TM gap above band 1 of a centred rectangular photonic crystal of round rods, with plane group c2mm

Light in the plane of an infinite crystal obeys −∇²E = (2πν)² εE, for the field perpendicular to the plane, where ν is 1 over the vacuum wavelength. The cell is spanned by perpendicular vectors of lengths 1 and 1.5, with the extra translation (1/2, 1/2). With centres in fractional coordinates, ε = 12 in a disc of radius 0.14 centred at (0, 0); and ε = 2 elsewhere. Bound max ν₁(k) and min ν₂(k) over the Brillouin zone.

Bounds, including that on |k|, are rounded outwards (lower ones down, upper ones up). So are the percentages that bound gap/midgap, which come from the printed bounds on ν.

Wave vectors are listed in the reciprocal basis, so exp(2πi G·r) is periodic for integers G = (h, j) with h + j even, and |G|² = h² + (4/9)j². The discs fill f = 2×π×0.14²/1.5 ≈ 0.08210 of the cell. So ε has mean 2.821 and Fourier coefficients 10 × f F S, where F = 2J₁(x)/x at x = 2π|G| × radius, and S is the mean of exp(−2πi G·r) over the centres. These are the first few, with each entry calculated from unrounded values:

G | G² | x | F | S | coefficient
(1, 1) | 13/9 | 1.06 | 0.867 | 1 | 0.712
(0, 2) | 16/9 | 1.17 | 0.838 | 1 | 0.688
(2, 0) | 4 | 1.76 | 0.660 | 1 | 0.542
(1, 3) | 5 | 1.97 | 0.588 | 1 | 0.483
(2, 2) | 52/9 | 2.11 | 0.536 | 1 | 0.440
(0, 4) | 64/9 | 2.35 | 0.453 | 1 | 0.372
(3, 1) | 85/9 | 2.70 | 0.326 | 1 | 0.268

Write [g] for a function's matrix in the kept plane waves. Ritz's method, with [ε], gives upper bounds. By Cauchy–Schwarz, multiplication by a positive g is at least the operator that is [1/g]⁻¹ on those waves and 0 on the rest. Apply that to g = c − ε, with a constant c > 12. The omitted waves then decouple and see ε = c. So replacing [ε] by c − [1/g]⁻¹ gives lower bounds, so long as each omitted wave has |k + G|² ≥ cν².

For example, at k = (1/2, 1/2) keep the two waves with |k + G|² = 13/36, the next having 1.25. The better standing wave puts 0.0821 + 0.0712 of its square in the discs, so its Ritz value is ν² ≈ (13/36)/(0.1533×12 + 0.8467×2), and ν₁ ≤ 0.320. For ν = 0.262, c ≈ 18.21, and the replacement's larger eigenvalue is c − 1/(0.1533×0.16103 + 0.8467×0.061690) ≈ 5.209, at most |k|²/ν² ≈ 5.261. So ν₁ ≥ 0.262 there.

Symmetry and time reversal leave 1/4 of the zone, a quadrilateral with corners Γ = (0, 0), (0, 1), (13/18, 0) and (5/18, 1). There |k| ≤ 0.72223, so c = (least omitted |G| − 0.72223)²/0.58², rounded down, serves up to ν = 0.58. Where a coarse search puts the edges:

waves | next G² | c | ν₁ at (13/18, 0) | ν₂ at (1/2, 1/2) | time
17 | 64/9 | 11.2 | ≤ 0.332, no lower bound | ≤ 0.413, no lower bound | 4 ms
43 | 20 | 41.8 | [0.3251, 0.3289] | [0.4098, 0.4114] | 9 ms
133 | 541/9 | 146 | [0.32811, 0.32865] | [0.41098, 0.41120] | 44 ms
347 | 149 | 392 | [0.32848, 0.32862] | [0.411126, 0.411169] | 0.5 s

With 347 waves, the symmetry points and corners have:

k | vacuum ν² | ν₁ | ν₂
Γ | 0, 13/9 (×4) | [0.000, 0.001] | [0.541, 0.542]
(1/2, 1/2) | 13/36 (×2) | [0.299, 0.300] | [0.411, 0.412]
(0, 1) | 4/9 (×2) | [0.322, 0.324] | [0.452, 0.453]
(13/18, 0) | 0.52 (×3) | [0.328, 0.329] | [0.488, 0.489]

The quadratic form is convex in k. So on a triangle, the top Ritz value in the centre's lowest state is greatest at a corner, and bounds ν₁ from above. Five triangles give ν₁ ≤ 0.3933:

corners | its ν there
Γ, (0, 1), (5/18, 1) | 0.1091, 0.3649, 0.3933
Γ, (13/36, 0), (1/2, 1/2) | 0.0396, 0.2101, 0.3462
Γ, (1/2, 1/2), (5/36, 1/2) | 0.0394, 0.3462, 0.2101
(5/36, 1/2), (1/2, 1/2), (5/18, 1) | 0.2418, 0.3154, 0.3665
(13/36, 0), (13/18, 0), (1/2, 1/2) | 0.2413, 0.3656, 0.3157

For ν₂, take the lower-bound form, replace it by its tangent in k at the centre, and add a large penalty, of rank one, on its own lowest state there. The least eigenvalue is then at most ν₂², and concave in k, so it's least at a corner. Five triangles give ν₂ ≥ 0.3544:

corners | its ν there
Γ, (0, 1), (5/18, 1) | 0.4646, 0.3957, 0.4064
Γ, (1/4, 1/4), (5/36, 1/2) | 0.5297, 0.4903, 0.4859
Γ, (13/18, 0), (1/2, 1/2) | 0.4782, 0.3940, 0.3544
(5/36, 1/2), (1/2, 1/2), (5/18, 1) | 0.4646, 0.3719, 0.4403
(1/4, 1/4), (1/2, 1/2), (5/36, 1/2) | 0.4886, 0.3609, 0.4855

Now bisect the worst cell repeatedly, each half keeping its parent's bound if that is better.

triangles | max ν₁ ≤ | min ν₂ ≥ | gap/midgap ≥ | time
2 + 2 | 0.4025 | 0.3443 | not proved | 0.2 s
5 + 5 | 0.3933 | 0.3544 | not proved | 0.6 s
20 + 20 | 0.3426 | 0.3988 | 15.1% | 2.5 s
80 + 80 | 0.3291 | 0.4110 | 22.1% | 9.6 s
240 + 240 | 0.3290 | 0.4111 | 22.1% | 29 s

So 0.3290 < ν < 0.4111 has no TM mode. Conversely ν₁ ≥ 0.3288 at about (0.243, 1.000) and ν₂ ≤ 0.411169 at (1/2, 1/2), which encloses both edges and limits the ratio to 22.3%. Before rounding, the cutoff's uncertainty in those two levels makes up 87% of the enclosures' combined width. Those two Ritz states hold 76% and 9.3% of their electric energy where ε = 12.

TE modes fill this gap: band 1 runs from 0 at Γ to above 0.461 at (13/18, 0).

With 149 waves and other sizes:

radius | max ν₁ | min ν₂
0.125 | [0.345, 0.348] | [0.415, 0.417]
0.135 | [0.333, 0.336] | [0.412, 0.414]
0.145 | [0.322, 0.324] | [0.408, 0.410]
0.155 | [0.312, 0.314] | [0.403, 0.405]

Raising ε anywhere lowers every frequency, so 0.348 < ν < 0.403 stays free of TM modes even if each radius errs independently by up to 0.015.